21 electrons in a three-dimensional parabolic dot

N = 21 electrons have H = Σ½(pᵢ² + rᵢ²) + ΣV(rᵢⱼ) on ℝ³, in oscillator units, with V = 1/r for each of 210 pair distances r. This is Hooke's atom with ω = 1 in atomic units. E is the ground-state energy.

Bounds are rounded outwards (lower ones down, upper ones up). Gaps come from the printed numbers.

Filling shells gives 2 × 1.5 + 6 × 2.5 + 12 × 3.5 + 1 × 4.5 = 64.5 for V = 0, of which 63 is internal. Keeping fractions x of the internal kinetic energy and y of the trap leaves 63√(xy).

Tangent: convexity in r² gives 1/r ≥ 3/(2 × 3.2) − r²/(2 × 3.2³). Over 210 pairs that uses 21 × 1/3.2³ = 0.64087 of the trap, so E ≥ 1.5 + 63√0.35913 + 315/3.2, at least 137.69.

Pairs: give them 0.2 of the kinetic energy and 0.72 of the trap, as 0.4p²/21 + 0.72r²/42 + 1/r each. Its levels are certified to be at least 0.5190 if even and 0.5231 if odd, and the Young diagram [2¹⁰,1] allows the most even pairs, (210 − 90)/2 = 60. So E ≥ 1.5 + 63√(0.8 × 0.28) + 60 × 0.5190 + 150 × 0.5231 ≥ 140.92. Giving them everything, as Hall and Post do, yields 137.36.

Onsager: centre a countercharge 21 on the centre of mass, ρ = 0, filling a ball of radius 3.15. Its potential is at least 31.5(1 − ρ²/29.7675)/3.15, and its self-energy is 264.6/3.15. Spreading each electron in a ball of radius 3.15/∛21 costs at most 0.9∛21/3.15. As field energy is positive, ΣV + 0.67187 × ½Σρᵢ² ≥ 1 × (126.000 − 16.554) up to rounding, so E ≥ 1.5 + 63√0.32813 + 109.446, at least 147.03.

From above, average the C(20, 1) determinants of least quanta at internal frequency Ω. By relative quanta q, with 1/r in units of √(Ω/2π):
q | pairs | ⟨1/r⟩ | product
0 | 777/32 | 2 | 48.563
1 | 3087/32 | 4/3 | 128.625
2 | 459/16 | 7/6 | 33.469
3 | 825/16 | 1 | 51.563
4 | 225/32 | 11/12 | 6.445
5 | 63/32 | 5/6 | 1.641
The sum is 270.306, so the energy is 1.5 + 31.5(Ω + 1/Ω) + 107.836√Ω, and Ω = 0.55 gives E ≤ 156.08.

Relative to the shift 156.08 − 64.5, the gaps are 20% for the tangent, 17% for pairs and 9.9% for Onsager, so 147.03 ≤ E ≤ 156.08.

For other N:
N | free | tangent point | tangent bound | radius | Onsager | Ω | upper
10 | 25 | 2.7 | 42.98 | 2.7 | 44.13 | 0.65 | 47.67
20 | 60 | 3.15 | 127.08 | 3.1 | 135.40 | 0.55 | 143.86
22 | 69 | 3.25 | 148.56 | 3.2 | 158.98 | 0.55 | 168.61
42 | 161 | 3.85 | 418.90 | 3.8 | 461.96 | 0.46 | 482.97